Freezing one spin at a time: a lower bound for an open chain of 11 sites in the attractive Hubbard model

The 11 sites have one orbital each, and the 10 bonds are 1–2–…–11. The Hamiltonian is H = −t Σ hᵢⱼ + Σ εᵢnᵢ + U Σ nᵢ↑nᵢ↓, where hᵢⱼ = Σσ (c†ᵢσ cⱼσ + h.c.) hops along a bond. Here t = 1 and U = −4, so energies are in units of t. The site energy εᵢ is 1 on site 6, and 0 elsewhere.

We bound E₀, the lowest energy of this finite lattice model with six electrons, from below using only 11×11 matrices.

Bounds are rounded outwards (lower ones down, upper ones up), unless marked “about”. Gaps and percentages come from the printed numbers.

The one-electron levels are −1.8333, −1.7321, −1.2724, −1, −0.3647, 0, 0.6729, 1, 1.5643, 1.7321 and 2.2332, so six free electrons close a shell below a gap of 0.2724. Minimizing the one-body part and the interaction separately gives about −21.68. From above, the best determinant found gives −14.964 and a Lanczos vector of spin 0 over 27,225 determinants gives E₀ ≤ −16.137, a correlation energy of 1.173.

Every multiplet has a state with three electrons of each spin. Write H = H↑ + H↓, where H↑ has the up spins' one-body terms and half of the interaction. The down electrons don't move in H↑ (a Falicov–Kimball model), so its minimum is found by freezing them on three sites, lowering those by 2, and filling the lowest three levels. H↓ has the same minimum. There are 165 patterns, in 85 symmetry classes, and all were bounded in interval arithmetic in <0.01 s. These are the lowest eight and the highest two. A bond is cut if just one of its ends holds a frozen electron.

frozen on | equivalent patterns | bonds cut | moving electrons there | energy ≥
{2, 5, 9} | 2 | 6 | 2.27 | −8.2969
{2, 5, 8} | 2 | 6 | 2.28 | −8.2786
{2, 4, 9} | 2 | 6 | 2.29 | −8.2721
{2, 5, 10} | 2 | 6 | 2.28 | −8.2640
{2, 4, 8} | 2 | 6 | 2.30 | −8.2631
{2, 4, 10} | 2 | 6 | 2.31 | −8.2368
{3, 5, 9} | 2 | 6 | 2.30 | −8.2260
{3, 5, 8} | 2 | 6 | 2.31 | −8.2054
{1, 6, 11} | 1 | 4 | 2.02 | −7.2109
{1, 2, 6} | 2 | 3 | 1.48 | −7.0954

With {2, 5, 9} frozen, the filled levels are −2.867, −2.814 and −2.616, and the next is −1.138. No pattern cuts more than its six bonds. Before rounding, the filled levels add up to the table's first energy, so E₀ ≥ 2×(−8.2969) = −16.5938. That closes 92% of the distance from −21.68 to the upper bound and leaves 39% of the correlation energy.

Nothing yet makes the frozen and the moving electrons share one density, as the two spins do at Sᶻ = 0 in any multiplet. Adding Σ wᵢ(nᵢ↑ − nᵢ↓) to H↑ and subtracting it from H↓ leaves H unchanged, and keeps the halves mirror images. A moving electron now pays wᵢ and a frozen one −wᵢ. The table gives mean densities per spin and site for the pattern above, each rounded on its own, and tuned values of w, with w₁ = 0.

equivalent sites | frozen | moving | trial state | w
1, 11 | 0 | 0.06 | 0.11 | 0
2, 10 | 1/2 | 0.44 | 0.40 | −0.56
3, 9 | 1/2 | 0.43 | 0.33 | −0.58
4, 8 | 0 | 0.13 | 0.34 | −0.55
5, 7 | 1/2 | 0.40 | 0.30 | −0.51
6 | 0 | 0.07 | 0.05 | 0.33

lowest patterns now | bonds cut | filled levels' sum ≥ | Σw over the pattern | energy ≥
{2, 5, 9} | 6 | −9.8430 | −1.65 | −8.1930
{2, 4, 9} | 6 | −9.8819 | −1.69 | −8.1919
{2, 4, 8} | 6 | −9.8515 | −1.66 | −8.1915
{2, 5, 6} | 4 | −8.9308 | −0.74 | −8.1908
{1, 4, 9} | 5 | −9.3198 | −1.13 | −8.1898
{1, 4, 8} | 5 | −9.2895 | −1.1 | −8.1895

So E₀ ≥ 2×(−8.1930) = −16.3860, and the gap shrinks by 45%, to 21% of the correlation energy. For other U and electron numbers N the same steps give:

U | N | a lowest pattern at w = 0 | bonds cut | E₀ ≥ | with tuned w | E₀ ≤ (determinant)
0.5 | 6 | {1, 6, 11} | 4 | −9.459 | −9.308 | −9.239
2 | 6 | {1, 5, 6} | 3 | −9.014 | −8.677 | −8.010
4 | 6 | {1, 5, 6} | 3 | −8.790 | −8.376 | −6.904
8 | 6 | {1, 5, 6} | 3 | −8.603 | −8.178 | −6.202
16 | 6 | {1, 5, 6} | 3 | −8.470 | −8.065 | −6.202
−4 | 2 | {3} | 2 | −5.638 | −5.545 | −5.032
−4 | 4 | {3, 9} | 4 | −11.275 | −11.088 | −10.065
−4 | 8 | {2, 4, 7, 10} | 8 | −21.833 | −21.439 | −19.862
−4 | 10 | {1, 3, 5, 8, 10} | 9 | −26.263 | −26.126 | −24.223
−4 | 12 | {1, 3, 5, 7, 9, 11} | 10 | −30.609 | −29.895 | −28.536